Lower bounds from smaller clusters, for α μ⁺ K⁻ K⁻

Four point charges move in continuous three-dimensional space, with H = Σ pᵢ²/2mᵢ + Σᵢ<ⱼ qᵢqⱼ/rᵢⱼ and ħ = 1. Particles 1 to 4 are α, K⁻, K⁻, μ⁺, with charges +2, −1, −1, +1 and masses 35.28, 4.672, 4.672, 1 in muon masses, so that energies are in muonic hartree. Only Coulomb forces act, and nothing decays. E is the bottom of the spectrum, at zero total momentum, with identical particles symmetric in space. Labels such as 12 name groups of particles. Bound E by splitting H.

Bounds are rounded outwards (lower ones down, upper ones up). Gaps, and percentages of them, come from the printed numbers.

If H is split into pieces, E is at least the sum of their ground energies. An attraction −g/r with kinetic energy νk²/2, where the momentum k is conjugate to the separation, has the ground energy −g²/(2ν). An isolated pair has ν = 1/mᵢ + 1/mⱼ:
attracting pairs | g | ν | energy alone
12, 13 | 2 | 1/35.28 + 1/4.672 | −8.251
24, 34 | 1 | 1/4.672 + 1 | −0.4118

Drop the repulsions (14, 23) and divide each particle's kinetic energy equally among its attractions. Rounded down, the pairs get ν₁₂ = ν₁₃ = 0.1211; ν₂₄ = ν₃₄ = 0.6070, so E ≥ −½[2 × 4/0.1211 + 2 × 1/0.6070] ≥ −34.678. Better, particle 1 gives 0.5 to 12 and 0.5 to 13; 2 gives all to 12; 3 gives all to 13; 4 gives 0.5 to 24 and 0.5 to 34. Then ν₁₂ = ν₁₃ = 0.2282; ν₂₄ = ν₃₄ = 0.5, and E ≥ −½[2 × 4/0.2282 + 2 × 1/0.5] ≥ −19.529.

At zero total momentum p₁ can be eliminated, and any combination Σcₙpₙ with cⱼ − cᵢ = 1 (and c₁ = 0) is conjugate to the separation of i and j. A semidefinite program picks
k₁₂ = p₂ + 0.06p₃ + 0.18p₄, ν₁₂ = 0.239
k₁₃ = 0.06p₂ + p₃ + 0.18p₄, ν₁₃ = 0.239
k₂₄ = −0.04p₂ + 0.01p₃ + 0.96p₄, ν₂₄ = 0.546
k₃₄ = 0.01p₂ − 0.04p₃ + 0.96p₄, ν₃₄ = 0.546
To three decimals, Σνk² is 0.241p₂² + 0.241p₃² + 1.022p₄² + 0.056p₂·p₃ + 0.06p₂·p₄ + 0.06p₃·p₄, and twice the kinetic energy is 0.242p₂² + 0.242p₃² + 1.028p₄² + 0.057p₂·p₃ + 0.057p₂·p₄ + 0.057p₃·p₄. Unrounded, the latter minus the former is positive semidefinite. So E ≥ −½[2 × 4/0.239 + 2 × 1/0.546] ≥ −18.568.

A triple can also keep part of a repulsion. Each takes a positive part of the kinetic form, which fixes its three ν (rounded here, with their shares of the isolated values; the rest of each is spent in triples that lack that pair). Its energy is at least inf (hφ)/φ for its Hamiltonian h and any φ > 0 (Barta). Here log φ is a polynomial of 255 terms in compactified distances, and Bernstein expansions verify the infimum. With optimized shares:
123: potential −1.8/r₁₂ − 1.8/r₁₃ + 1/r₂₃, with ν₁₂ = 0.2149 (89%), ν₁₃ = 0.2149 (89%), ν₂₃ = 0.3696 (86%). Its pair 12 alone would have −7.538, and the triple is above −10.5273.
124 (and likewise 134): potential −0.2/r₁₂ − 1/r₂₄ + 1/r₁₄, with ν₁₂ = 0.02749 (11%), ν₂₄ = 0.68734 (57%), ν₁₄ = 0.43990 (43%). Its pair 12 alone would have −0.7275, and the triple is above −0.7651.
No attraction goes to 234. So E ≥ −10.5273 − 2 × 0.7651 ≥ −12.058.

From above, the separately calculated fragments 123 + 4 give E ≤ −11.928, which 200 correlated Gaussians don't improve. Relative to that energy:
pieces | E ≥ | gap | seconds
pairs, equal shares | −34.678 | 191% | –
pairs, tuned shares | −19.529 | 64% | –
pairs, mixed momenta | −18.568 | 56% | 0.02
triples | −12.058 | 1.1% | 32
Thus −12.058 ≤ E ≤ −11.928, from the row for triples. Triples close 98% of the gap that pairs leave.

The rest is uncertified. The triples' own trial energies add up to −11.953, so up to about 81% of their gap comes from bounding them, and the rest from the splitting. With the repulsions dropped, the best triples would give about −18.3. The last column is the loss, relative to |E|, of the best splitting without that triple and its copies.
triple | loss without it
123 | 39%
124 (×2) | 15%